Frustrating spins 1 on a strip of 5 edge-sharing triangles

All 7 sites have spin s = 1. H = Σ J Sᵢ·Sⱼ over 11 bonds:
J = 1 on 1–2, 2–3, 3–4, 4–5, 5–6, 6–7
J = x on 1–3, 2–4, 3–5, 4–6, 5–7
As x rises from 0, bound the first point x* at which the ground state's total spin changes.

Bounds are rounded outwards (lower ones down, upper ones up), and the intercepts and slopes of the states' lines are rounded up. Percentages come from the printed bounds.

Write H = A + xB. For x ≤ 0, Lieb–Mattis applies to the sublattices {1,3,5,7} and {2,4,6}, of spins 4×1 = 4 and 3×1 = 3, so S = 1. Let E be the lowest energy with S = 1, and F that of the other 7 sectors. Certified diagonalization (<0.1 s) gives, at x = 0:
S | multiplets | energy ≥ | slope ⟨B⟩ ≤
0 | 36 | −8.304 | 3.112
1 | 91 | −8.635 | 4.082
2 | 105 | −7.524 | 4.112
3 | 84 | −5.903 | 4.129
4 | 49 | −3.748 | 4.294
The 3 sectors left out have energy ≥ −1.075.

Split B into solvable pieces, with S(…) summing spins:
  0.5 S₃·S(1,5) ≥ −0.5×1×(2 + 1) = −1.5; likewise S₅·S(3,7)
  S₄·S(2,6) ≥ −1×(2 + 1) = −3
  0.5 S₁·S₃ ≥ −0.5×1×(1 + 1) = −1; likewise S₅·S₇
Pairs in several pieces get their full J: 2×0.5 = 1 on 1–3, 3–5 (and pairs equivalent by symmetry). So B ≥ −2×1.5 − 3 − 2×1 = −8. By Weyl, F ≥ −8.304 − 8x while E's state at x = 0 gives E ≤ −8.634 + 4.082x, so x* ≥ 0.33/12.082 ≥ 0.0273.

E and F are concave, so they lie above their chords and below their states' lines ⟨A⟩ + x⟨B⟩. The spin holds while one of E's lines is under F's chords, and has changed once one of F's lines is under E's chords. A coarse scan first finds the spin changed at x = 0.5, so start there.
x = 0.5: E ≥ −7.097 with line −7.428 + 0.666x, and F ≥ −7.224 (S = 0) with line −7.352 + 0.259x.
  −8.634 + 4.082x minus F's chord is −0.33 at 0 and 0.631 at 0.5, so x* ≥ 0.5×0.33/0.961 ≥ 0.17.
  −7.352 + 0.259x minus E's chord is 1.283 at 0 and −0.1255 at 0.5, so x* ≤ 0.5×1.283/1.4085 ≤ 0.46.
x = 0.3: E ≥ −7.527 with line −8.458 + 3.108x, and F ≥ −7.496 (S = 0) with line −8.13 + 2.119x.
  [0, 0.3] is safe: at worst, at 0.3, −7.525 < −7.496.
  −8.458 + 3.108x minus F's chord is −0.0296 at 0.3 and 0.32 at 0.5, so x* ≥ 0.3 + 0.2×0.0296/0.3496 ≥ 0.31.
  −7.352 + 0.259x minus E's chord is 0.2527 at 0.3 and −0.1255 at 0.5, so x* ≤ 0.3 + 0.2×0.2527/0.3782 ≤ 0.44.
x = 0.4: E ≥ −7.253 with line −8.167 + 2.288x, and F ≥ −7.315 (S = 0) with line −7.89 + 1.441x.
  −8.458 + 3.108x minus F's chord is −0.0296 at 0.3 and 0.1002 at 0.4, so x* ≥ 0.3 + 0.1×0.0296/0.1298 ≥ 0.322.
  −8.13 + 2.119x minus E's chord is 0.0327 at 0.3 and −0.0294 at 0.4, so x* ≤ 0.3 + 0.1×0.0327/0.0621 ≤ 0.353.
x = 0.34: E ≥ −7.4076 with line −8.3729 + 2.8395x, and F ≥ −7.415 (S = 0) with line −8.0557 + 1.8846x.
  −8.3729 + 2.8395x minus F's chord is −0.02505 at 0.3 and 0.00753 at 0.34, so x* ≥ 0.3 + 0.04×0.02505/0.03258 ≥ 0.3307.
  −8.0557 + 1.8846x minus E's chord is 0.03668 at 0.3 and −0.007336 at 0.34, so x* ≤ 0.3 + 0.04×0.03668/0.044016 ≤ 0.3334.
x = 0.332: E ≥ −7.4306 with line −8.3927 + 2.8983x, and F ≥ −7.4303 (S = 0) with line −8.0726 + 1.9348x.
  [0.3, 0.332] is safe: at worst, at 0.332, −7.4304 < −7.4303.
  −8.3927 + 2.8983x minus F's chord is −0.0001644 at 0.332 and 0.007722 at 0.34, so x* ≥ 0.332 + 0.008×0.0001644/0.0078864 ≥ 0.3321.
  −8.0726 + 1.9348x minus E's chord is 0.0003536 at 0.332 and −0.007168 at 0.34, so x* ≤ 0.332 + 0.008×0.0003536/0.0075216 ≤ 0.3324.

So 0.3321 ≤ x* ≤ 0.3324. The width is 0.090% of the lower end, and Weyl's bound reached 8.2% of that end. To first order in x, S = 0 would cross at (−8.304 + 8.635)/(4.082 − 3.112) ≈ 0.341. Classical spins start to cant near 0.268. Further diagonalization finds a ground state with S = 0 at x = 0.334, 0.5, 1, 1.5, 2 and 3; S = 1 at x = 5 and 10.